Pairing of 12 active neutrons in orbits of a spherical Nilsson potential: quasi-spin bounds

Above a frozen core, the model keeps six levels (0p1/2, 0d5/2, 1s1/2, 0d3/2, 0f7/2, 1p3/2) at ε = 0, 5.9, 7.8, 8.3, 13.1, 15.7 MeV, with room for Ω = 1, 3, 1, 2, 4, 2 time-reversed pairs. All 12 neutrons are paired (seniority 0). With p_j pairs in level j, and S₊ = Σ S_j₊ creating a pair in any state,
H = 11.8 p₂ + 15.6 p₃ + 16.6 p₄ + 26.2 p₅ + 31.4 p₆ − G S₊S₋, G = 6 MeV.
Bound the lowest energy E in this sector.

Bounds are rounded outwards (lower ones down, upper ones up), and the terms that go into them to the safe side. Gaps come from the printed numbers, unless stated otherwise.

The levels are quasi-spins 1/2, 3/2, 1/2, 1, 2, 1, with S_j₊S_j₋ = p_j(Ω_j − p_j + 1). The Fermi sea p = (1, 3, 1, 1, 0, 0) gives E ≤ 67.6 − 6·(1·1 + 3·1 + 1·1 + 1·2) = 25.6. The total quasi-spin is ≤ 13/2, so its Casimir gives S₊S₋ ≤ 6·8 = 48 and E ≥ 67.6 − 6·48 = −220.4. The state φ that attains 48 fills each level to 6/13, and has energy (6/13)·251.8 − 288 ≤ −171.7.

Cauchy–Schwarz. With weights w = 0.12, 0.2, 0.12, 0.17, 0.22, 0.17 of sum 1, S₊S₋ ≤ Σ S_j₊S_j₋/w_j, so H ≥ Σ f_j(p_j) with convex f_j:
f₁ = −(6/0.12) p(2 − p), increments −50.0
f₂ = 11.8 p − (6/0.2) p(4 − p), increments −78.2, −18.2, 41.8
f₃ = 15.6 p − (6/0.12) p(2 − p), increments −34.4
f₄ = 16.6 p − (6/0.17) p(3 − p), increments −54.0, 16.6
f₅ = 26.2 p − (6/0.22) p(5 − p), increments −82.9, −28.3, 26.2, 80.7
f₆ = 31.4 p − (6/0.17) p(3 − p), increments −39.2, 31.4
The 6 smallest increments end at −34.4 (next: −28.3) and give p = (1, 1, 1, 1, 1, 1), so E ≥ −50 − 78.2 − 34.4 − 53.99 − 82.9 − 39.19 ≥ −338.7.

Pair vibrations (RPA). Close the lowest four levels, with seven pairs and energy 84.2. Let b = S_j₋/√Ω_j above and S_j₊/√Ω_j below. Then b†b is at most the number of excitations and [b, b†] ≤ 1, so Bogoliubov's sum of squares for true bosons, if stable, still bounds H from below. Give the bosons the coupling 0.47, and bound the other 5.53 of G by the Casimir. The modes solve
1/z + 3/(z − 11.8) + 1/(z − 15.6) + 2/(z − 16.6) + 4/(26.2 − z) + 2/(31.4 − z) = 1/0.47.
At z = 19.61 the left side is at most 0.0510 + 0.3842 + 0.2494 + 0.6645 + 0.6070 + 0.1697 < 1/0.47, so this chemical potential is stable, and the roots below that are ≤ 0.43, 12.97, 15.88 and 19.61. Their shifts from the closed levels give the zero-point energy, and the missing pair counts at the chemical potential, so E ≥ 84.2 − 19.61 − (0.43 − 0) − (12.97 − 11.8) − (15.88 − 15.6) − (19.61 − 16.6) − 5.53·48 ≥ −205.8.

Two-level pieces. Write H as a sum of five pieces, each with one step of the spectrum and a share of G, so that E is at least the sum of their minima. With q pairs above level k, a piece is tridiagonal in q, for two quasi-spins that Perron–Frobenius makes maximal.
k | piece | quasi-spins | q | lowest ≥
1 | 11.8 q − 1.5 S₊S₋ | 1/2, 6 | 5 to 6 | −8.36
2 | 3.8 q − 0.9 S₊S₋ | 2, 9/2 | 2 to 6 | −28.35
3 | 1 q − 0.24 S₊S₋ | 5/2, 4 | 1 to 6 | −8.10
4 | 9.6 q − 2.46 S₊S₋ | 7/2, 3 | 0 to 6 | −94.00
5 | 5.2 q − 0.9 S₊S₋ | 11/2, 1 | 0 to 2 | −39.40
Piece 1 has diagonal (−2.5, 7.8) and off-diagonal −1.5·(√42). Shifted by 8.36, its pivots are 5.86, 0.034 > 0.
Piece 2 has diagonal (−10.4, −12.9, −11.8, −7.1, 1.2) and off-diagonal −0.9·(√84, 12, √150, √96). Shifted by 28.35, its pivots are 18.0, 11.7, 6.55, 2.69, 0.64 > 0.
Piece 5 has diagonal (−32.4, −28.1, −20.2) and off-diagonal −0.9·(√72, √70). Shifted by 39.40, its pivots are 7.00, 2.97, 0.10 > 0.
Summing all five, E ≥ −178.21.

Barta. No off-diagonal element of H is positive, so E is at least the least local energy Hψ/ψ of any ψ > 0. With the amplitude Π x_j^p_j on each placement of the 6 pairs, Hψ/ψ = Σ 2ε_j p_j − G[6 + (Σ p_j/x_j)(Σ (Ω_j − p_j) x_j)]. For x = 1, 0.864, 0.819, 0.807, 0.715, 0.678, the five lowest of the 119 fillings p and the highest are
(1, 2, 1, 2, 0, 0): 72.4 − 6·(6 + 7.0142·5.08) ≥ −177.40
(1, 3, 0, 2, 0, 0): 68.6 − 6·(6 + 6.9506·5.035) ≥ −177.38
(0, 0, 0, 2, 4, 0): 138 − 6·(6 + 8.0728·5.767) ≥ −177.34
(1, 3, 1, 1, 0, 0): 67.6 − 6·(6 + 6.9324·5.023) ≥ −177.33
(0, 0, 0, 0, 4, 2): 167.6 − 6·(6 + 8.5443·6.025) ≥ −177.28
(0, 3, 1, 0, 0, 2): 113.8 − 6·(6 + 7.6431·5.474) ≥ −173.23
So E ≥ −177.40.

The projected BCS state (S₁₊ + 0.86 S₂₊ + 0.82 S₃₊ + 0.81 S₄₊ + 0.71 S₅₊ + 0.67 S₆₊)⁶|0⟩/6! has a squared norm of about 94.5, the t⁶ coefficient of (1 + t) (1 + 0.7396 t)³ (1 + 0.6724 t) (1 + 0.6561 t)² (1 + 0.5041 t)⁴ (1 + 0.4489 t)². It has ⟨p⟩ ≈ 0.595, 1.54, 0.489, 0.964, 1.65, 0.763 and, from unrounded values, Σ 2ε_j⟨p_j⟩ ≤ 108.9194 and ⟨S₊S₋⟩ ≥ 47.38793, so E ≤ 108.9194 − 6·47.38793 ≤ −175.408. Barta's least and greatest local energies Hψ/ψ for a converged ψ > 0 (119 components, 20 ms) give −175.413 ≤ E ≤ −175.412, with ⟨p⟩ ≈ 0.595, 1.54, 0.487, 0.960, 1.66, 0.760. That upper bound is a gain of 201.012 MeV on the sea, of which this projected state misses 0.0020%.

The column G = 6 gives the gap from each lower bound above to −175.412, as a share of that gain. The other two use their own gains, and retuned, unrounded bounds.
method | G = 1.5 | G = 6 | G = 24 | time
Casimir | 132% | 22% | 5.1% | <1 ms
Cauchy–Schwarz | 143% | 81% | 66% | 70 ms
bosons | 76% | 15% | 3.5% | 0.2 s
two-level pieces | 22% | 1.4% | 0.077% | 0.1 s
Barta | 18% | 0.99% | 0.052% | 50 ms